Weighted Anderson clusters for the spin-(½, 1, ½) Heisenberg trimerized chain

Each cell n ∈ ℤ has spins aₙ, bₙ and cₙ of lengths ½, 1 and ½ (ħ = 1), and

H = Σₙ [aₙ·bₙ + bₙ·cₙ − 1.5 cₙ·aₙ₊₁].

Bound the ground-state energy per cell, e, by sharing each coupling among its copies in a finite cluster, equally and then optimally.

Gaps and percentage ranges come from the printed, rounded bounds, and the ranges are rounded outwards (lower ends down, upper ends up).

If the translates of K add up to H, then e is at least K's lowest level. All bounds are verified and rounded outwards. On the consecutive sites b₁, c₁, a₂, b₂ (written b₁…b₂), equal shares give

K = a₂·b₂ + b₁·c₁ − (3/2) c₁·a₂.

For total spin 1, with b₁ + c₁ and b₁ + c₁ + a₂ of lengths (½, 0), (½, 1), (3/2, 1) or (3/2, 2), the matrix is [[−11/8, √2/2, 0, 0], [√2/2, −11/8, −√2/2, 0], [0, −√2/2, 11/8, √5/4], [0, 0, √5/4, −5/8]]. The sectors of K begin at −(1 + 2√57)/8 ≈ −2.012 for total spin 0 (2 multiplets), −2.1611 for 1 (4), −0.875 for 2 (3) and 0.625 for 3 (1). The lowest is a root of 512λ³ + 576λ² − 1704λ − 1205. So e ≥ −2.162.

On a₁…b₂, equal shares give

K = (1/2) (a₁·b₁ + a₂·b₂) + b₁·c₁ − (3/2) c₁·a₂.

The sectors of K begin at −2.1581 for total spin ½ (6 multiplets), −1.640 for 3/2 (7), −0.836 for 5/2 (4) and 0.625 for 7/2 (1). So e ≥ −2.159.

The lowest multiplet has ⟨a₁·b₁⟩ = −0.99 and ⟨a₂·b₂⟩ = −0.93. To first order, moving part of a positive coupling to a copy with a higher mean raises the level. Optimizing and rounding gives

K = 0.25 a₁·b₁ + 0.75 a₂·b₂ + b₁·c₁ − 1.5 c₁·a₂.

The sectors of K begin at −2.1483 for total spin ½, −1.848 for 3/2, −0.782 for 5/2 and 0.625 for 7/2. So e ≥ −2.149.

Matrix-product states of bond dimension χ give e ≤ −2.051 (χ = 2), −2.1220 (χ = 4) and −2.1254 (χ = 8 to 48). For 11 of the 23 clusters tried, picked by their results, the table has the lower bound with equal shares, that level's total spin, and the bound with optimized shares. A gap is the distance to −2.1254 as a fraction of |e| ≈ 2.1254.

cluster | spins | states | equal shares | total spin | gap | optimized | gap | time
b₁…b₂ | 4 | 36 | −2.162 | 1 | 1.7% | −2.162 | 1.7% | 0.01 s
c₁…a₃ | 5 | 48 | −2.148 | 1 | 1.1% | −2.148 | 1.1% | 0.01 s
b₁…a₃ | 6 | 144 | −2.165 | 0 | 1.9% | −2.148 | 1.1% | 0.03 s
b₁…b₃ | 7 | 432 | −2.1346 | 1 | 0.43% | −2.1304 | 0.24% | 0.05 s
a₁…b₃ | 8 | 864 | −2.146 | ½ | 0.97% | −2.1291 | 0.17% | 0.1 s
b₁…a₄ | 9 | 1728 | −2.142 | 0 | 0.78% | −2.1290 | 0.17% | 0.2 s
a₁…a₄ | 10 | 3456 | −2.151 | ½ | 1.2% | −2.1273 | 0.089% | 0.2 s
c₁…c₄ | 10 | 3456 | −2.151 | ½ | 1.2% | −2.1273 | 0.089% | 0.2 s
b₁…b₄ | 10 | 5184 | −2.1295 | 1 | 0.19% | −2.1267 | 0.061% | 0.3 s
a₁…b₄ | 11 | 10368 | −2.140 | ½ | 0.69% | −2.1265 | 0.052% | 0.8 s
b₁…c₄ | 11 | 10368 | −2.140 | ½ | 0.69% | −2.1265 | 0.052% | 0.5 s

So −2.1265 ≤ e ≤ −2.1254. The lower bound comes from the row a₁…b₄, by a separate certificate that is not printed. Optimized, a₁…b₃ already beats the −2.1295 of ten spins with equal shares. The cluster a₁…a₄, which cuts c₀·a₁ on the left and a₄·b₄ on the right, leaves an optimized gap of 0.0019, which is 1.5 times the 0.0013 of b₁…b₄, which cuts a₁·b₁ on the left and b₄·c₄ on the right. On b₁…a₄ optimizing gains 0.0130. With the rest kept equal, reweighting aₙ·bₙ and bₙ·cₙ alone recovers 54% of the unrounded gain; cₙ·aₙ₊₁ alone, 80% (separate gains need not add up).

On b₁…c₄, the rounded shares below, listed from left to right, prove e ≥ −2.1267. This cluster's −2.1265 in the table above uses the shares before rounding. At the optimum, some state of the lowest level gives all copies of a term one mean. The means are uncertified.

term | copies' means at equal shares | new shares | common mean at the optimum | trial state
aₙ·bₙ | −0.94, −0.95, −0.95 | 0.37, 0.5, 0.13 | −0.954 | −0.955
bₙ·cₙ | −0.95, −0.94, −0.94, −1.00 | 0.13, 0.49, 0.38, 0 | −0.954 | −0.955
cₙ·aₙ₊₁ | 0.16, 0.16, 0.16 | −0.37, −0.75, −0.38 | 0.145 | 0.144

The classical energy is −1.375, so fluctuations deepen it by 54.5 to 54.7%. Linear spin-wave theory gives −1.9280, above [−2.1265, −2.1254].

With coupling J on cₙ·aₙ₊₁, the cluster a₁…b₂ has these rounded best shares. The upper bounds use χ ≤ 16.

J | equal-share bound | shares of aₙ·bₙ | e ≥ | e ≤
−0.375 | −2.01331 | 0.25, 0.75 | −2.0122 | −2.0097
−0.75 | −2.049 | 0.25, 0.75 | −2.0444 | −2.0362
−2.25 | −2.299 | 0.2, 0.8 | −2.283 | −2.246
−3 | −2.456 | 0.1, 0.9 | −2.435 | −2.387